Josephson array at offset charge 1/3 on the lattice of corner-sharing octahedra: moment bootstrap

On the infinite lattice of corner-sharing octahedra (the anion sites of a cubic perovskite), each site has a phase θ and an integer charge n = −i∂/∂θ. A site has 8 neighbours. With ν = n − 1/3 and θ_ij = θ_i − θ_j,
H = ½ Σ ν_i² − 0.05 Σ_⟨ij⟩ cos θ_ij.
Bound the ground-state energy per site, e.

Bounds and proved ranges are rounded outwards (lower ends down, upper ends up). Gaps come from the rounded bounds.

A first lower bound is an uncertainty relation. Let C + iS = 0.05 Σ_j exp i(θ − θ_j) around a site, so that C² + S² ≤ 0.16. For A = ν − i(3/4)S, A†A ≥ 0 reads ν² ≥ ¾C − (9/16)S². A site's energy is at least ½ν² − ½C ≥ (9/32)C² − (1/8)C − 0.045, so e ≥ −53/900. Using instead ν² ≥ 1/9 and C ≤ 0.4 gives −13/90.

Trial states give the upper bounds 0.04806 from a mean-field product with ⟨n⟩ = 0.15 and |⟨exp iθ⟩| = 0.46; 0.04709 from a product of clusters of 4 sites.

The bootstrap works with the moments of a large periodic lattice's ground state, which stays a ground state when averaged over the space group, complex conjugation and the global phase. Let 1 be a neighbour of site 0, with a prime for another such neighbour, and average over the choices. Products are Weyl-ordered. Then
e = ½⟨ν²⟩ − 0.2⟨cos(θ₀ − θ₁)⟩.
Minimizing this under constraints that the ground state obeys gives a lower bound. For any operators O, the matrix ⟨O†O′⟩ is positive (positivity), and ⟨[H, O]⟩ = 0 (stationarity). As no O can lower the energy, the matrix G(O, O′) = ½⟨O†[H, O′] + O′†[H, O]⟩ is positive too (stability). For example,
⟨[H, ν₀ exp i(θ₀ − θ₁)]⟩ = −0.025 − 0.175⟨cos(θ₁ − θ₁′)⟩ − ⟨ν₀ν₁ cos(θ₀ − θ₁)⟩ + ⟨ν₀² cos(θ₀ − θ₁)⟩ + 0.025⟨cos(2θ₀ − 2θ₁)⟩ + 0.175⟨cos(2θ₀ − θ₁ − θ₁′)⟩ = 0
G(exp(iθ), exp(iθ)) = 1/2 + ⟨ν⟩
G(exp(−iθ), exp(−iθ)) = 1/2 − ⟨ν⟩
G(exp i(θ₀ − θ₁), exp i(θ₀ − θ₁)) = 1

The first rung is positivity for the operators 1, ν₀, and ν_j and exp ±iθ_0j for the 8 neighbours j of site 0. Later rungs add stationarity and stability, which grow with the moments in use, and these groups of operators (not counting any that the first rung has):
phases (9 operators): exp iθ within one step
doubles (16 operators): exp 2iθ_ij on bonds at site 0
kicks (100 operators): exp iθ_i times 1, ν_i, ν_j or exp iθ_ij, and adjoints, on the same bonds
currents (32 operators): ν_i exp ±iθ_ij there
integers: ⟨O†N(N − 1)O′⟩ is positive for phase factors O, as N = n₀ or n₀ + n_j is a whole number
Each dual certificate is checked in interval arithmetic. Its residual is controlled by a priori bounds from ⟨ν²⟩ ≤ 0.52, which holds because e is at most the energy of n = 0.

Each row keeps the earlier constraints. Where there was a choice, the first column shows the gap that each candidate would leave, and the best was taken. Gaps to 0.04709 are relative to the best trial state's gain over the state n = 0, which is 1/18 − 0.04709 ≈ 0.00847.
gap if added | added | moments | largest matrix | e ≥ | gap | seconds (other candidates excluded)
– | first rung | 24 | 26 | −0.03340 | 950% | 0.01
phases 950%, doubles 840%, kicks 685%, currents 687%, integers 573%, stationarity 950%, stability 950% | integers | 173 | 26 | −0.00145 | 573% | 0.04
phases 543%, doubles 472%, kicks 190%, currents 195%, stationarity 487%, stability 573% | kicks | 203 | 50 | 0.03101 | 190% | 0.2
phases 190%, doubles 190%, currents 172%, stationarity 170%, stability 190% | stationarity | 203 | 50 | 0.03272 | 170% | 0.2
phases 170%, doubles 170%, currents 165%, stability 170% | currents | 208 | 58 | 0.03311 | 165% | 0.2
phases 165%, doubles 163%, stability 165% | doubles | 225 | 74 | 0.03332 | 163% | 0.2
phases 163%, stability 163% | phases | 225 | 74 | 0.03332 | 163% | 0.2
– | stability | 242 | 74 | 0.03332 | 163% | 0.2
The last rung has 16 stationarity equations. Its gap is 674% without integers, 171% without stationarity, 170% without currents, 165% without doubles and still 163% without any one of kicks, phases or stability.

Some optimal moments of the first and last rungs follow. They are uncertified, and quantities at an optimum use their unrounded values. Extremizing a moment on the last rung, with the energy held below the best trial state's, proves a range for it. A dash marks a first-rung moment that isn't in e.
moment | first rung | last rung | proved range
⟨ν⟩ | – | −0.16 | −0.33 to 0.07
⟨ν²⟩ | 0.06 | 0.20 | 0.12 to 0.28
⟨cos(θ₀ − θ₁)⟩ | 0.32 | 0.33 | 0.07 to 0.46
⟨ν₀ν₁⟩ | – | −0.001 | −0.08 to 0.12
⟨cos(2θ₀ − 2θ₁)⟩ | – | 0.003 | −0.06 to 0.08
The mean charge ⟨n⟩ = ⟨ν⟩ + 1/3 is strictly between 0 and 1, which excludes a Mott insulator of integer filling. In all, 0.03332 ≤ e ≤ 0.04709.

With integers, kicks, stationarity, currents and doubles added, at other Josephson couplings:
factor | e ≥ | trial state's e | ⟨ν⟩
1/4 | 0.055196 | 0.055244 | −0.33348 to −0.33279
1/2 | 0.05383 | 0.05432 | −0.335 to −0.318
2 | −0.054 | −0.022 | −0.31 to 0.23
4 | −0.279 | −0.226 | −0.33 to 0.33